⁹⁰Rh in the p1/2–g9/2 shell model with a surface delta force, spin 2

⁹⁰Rh is modelled as seven protons and seven neutrons outside an inert ⁷⁶Sr core, in the finite basis of the orbits 1p1/2 and 0g9/2 at ε = 0 and 0.9 MeV. They interact only through the surface delta force −4πA δ(Ω₁₂), with all radial integrals set to 1 and A = 0.3 MeV. Bound E, the lowest of the 1,783 levels with spin I = 2 and either parity.

Bounds are rounded outwards (lower ones down, upper ones up). Gaps come from the printed numbers.

Diagonal elements of the interaction V, in MeV:
p1/2–p1/2, J = 0, 1: −0.30, −0.30
p1/2–g9/2, J = 4, 5: −0.60, −0.33 (T = 0) and 0, −0.27 (T = 1)
g9/2–g9/2, J = 0…9: −1.50, −0.77, −0.36, −0.34, −0.19, −0.27, −0.11, −0.30, −0.06, −0.54
Between J = 0 pairs in p1/2, g9/2, V ≈ [−0.30, −0.67; −0.67, −1.50].

Average over all determinants of protons (p1/2)² (g9/2)⁵, neutrons (p1/2)² (g9/2)⁵. Pair counts times means of the unrounded V, isospin 0 then 1, are 3·(−0.3000) + 3·(−0.3000) for p1/2–p1/2, 10·(−0.4500) + 30·(−0.1500) for p1/2–g9/2 and 13.75·(−0.4091) + 31.25·(−0.1667) for g9/2–g9/2. With Σε = 9, this centroid, taken without regard to spin, is −12.63.

H is the sum over 91 pairs of V + (ε₁ + ε₂)/13, whose lowest eigenvalues, with their (J, T), are at least −1.687 (0⁺, 1), −0.856 (1⁺, 0), −0.531 (4⁻, 0) and −0.406 (9⁺, 0). So E ≥ 91·(−1.687) ≥ −153.52. By Yang's bound one pair state holds at most 14·12/(2·24) = 7/2 pairs, so filling the multiplets gives E ≥ (21/2)·(−1.687) + (21/2)·(−0.856) + (63/2)·(−0.531) + (77/2)·(−0.406) ≥ −59.06.

Minimizing ⟨H⟩ over two-body density matrices that obey necessary conditions gives a lower bound. Coupled to good angular momentum, the matrix has 18 entries, with ⟨I²⟩ = 6 (which fixes the spin only on average). D, Q and G require ⟨O†O⟩ ≥ 0 for O = aa, a†a† and a†a, and T1 and T2 require ⟨O†O + OO†⟩ ≥ 0 for a†a†a† and a†a†a, in blocks labelled by the rank, parity and isospin of O. Where a row's optimum clearly violates a block not yet imposed, one is named.
conditions | blocks, largest size | E ≥ | gap | violated eigenvalue | time
D | 14, 2 | −103.16 | 2055% | G(1⁺, 0): −9.6 | 10 ms
DQ | 28, 2 | −57.17 | 960% | G(1⁺, 0): −2.9 | 20 ms
DG | 38, 2 | −20.47 | 87% | Q(1⁺, 0): −0.23 | 30 ms
DQG | 52, 2 | −20.01 | 76% | T2(5/2⁺, 1/2): −0.37 | 40 ms
+T1 | 93, 5 | −19.67 | 68% | T2(5/2⁺, 1/2): −0.15 | 70 ms
+T2 | 140, 16 | −18.63 | 43% | – | 0.2 s
From above, diagonalization in the better parity sector (17,720 states, 3 s) gives −16.83. So −18.63 ≤ E ≤ −16.83 MeV, with the lower bound from the +T2 row, whose own certificate isn't printed. Gaps to that upper bound are shares of 4.20 MeV, the trial state's gain below the centroid.

In the trial state, the DQG certificate's squares make up its gap of 3.18 MeV (G 80%, Q 20%). Of its 24 G blocks, these matter most. Listed, from unrounded values, are the lowest eigenvalue at the DQ optimum, the MeV lost if the block is dropped, its squares' value in the trial state, and the main transitions in its leading square.
block | eigenvalue | loss | value | transitions
(0⁺, 1) | −0.82 | 7.5 | 0.56 | 80% g9/2→g9/2, 20% p1/2→p1/2
(1⁺, 1) | −1.77 | 1.9 | 0.54 | 77% g9/2→g9/2, 23% p1/2→p1/2
(5⁺, 0) | −1.44 | 1.2 | 0.39 | 100% g9/2→g9/2
(3⁺, 0) | −0.96 | 1.1 | 0.30 | 100% g9/2→g9/2
(7⁺, 0) | −1.52 | 0.82 | 0.48 | 100% g9/2→g9/2
(5⁻, 0) | −2.14 | 0.77 | 0.19 | 76% g9/2→p1/2, 24% p1/2→g9/2
(1⁺, 0) | −2.93 | 0.55 | 0.03 | 74% g9/2→g9/2, 26% p1/2→p1/2
(4⁻, 0) | −2.14 | 0.011 | 0.03 | 83% g9/2→p1/2, 17% p1/2→g9/2

The orbits' occupations (uncertified), and the number of pairs in the fullest J = 0 isotriplet:
optimum | p1/2 | g9/2 | pairs
DQ | 2.53 | 11.47 | 26.59
DQG | 3.40 | 10.60 | 4.44
+T1 | 3.20 | 10.80 | 4.47
+T2 | 3.44 | 10.56 | 4.22
diagonalization | 3.56 | 10.44 | 3.32

The lowest level of each of these spins, with the same H, has these two lower bounds and upper bound:
I | DQG | +T2 | E ≤
0 | −20.02 | −18.56 | −17.92
1 | −20.02 | −18.66 | −16.79
2 | −20.01 | −18.63 | −16.83
3 | −19.98 | −18.58 | −16.60
4 | −19.95 | −18.50 | −16.44
5 | −19.90 | −18.41 | −16.60
6 | −19.85 | −18.30 | −16.34
These figures can't order I = 1, 2, 3, 4, 5 or 6 against I = 0. A mixture of the I = 0 and 6 trial states has the same ⟨I²⟩ as I = 2 and an energy of at most −17.69, so no further positivity condition could lift that spin's bound above that energy.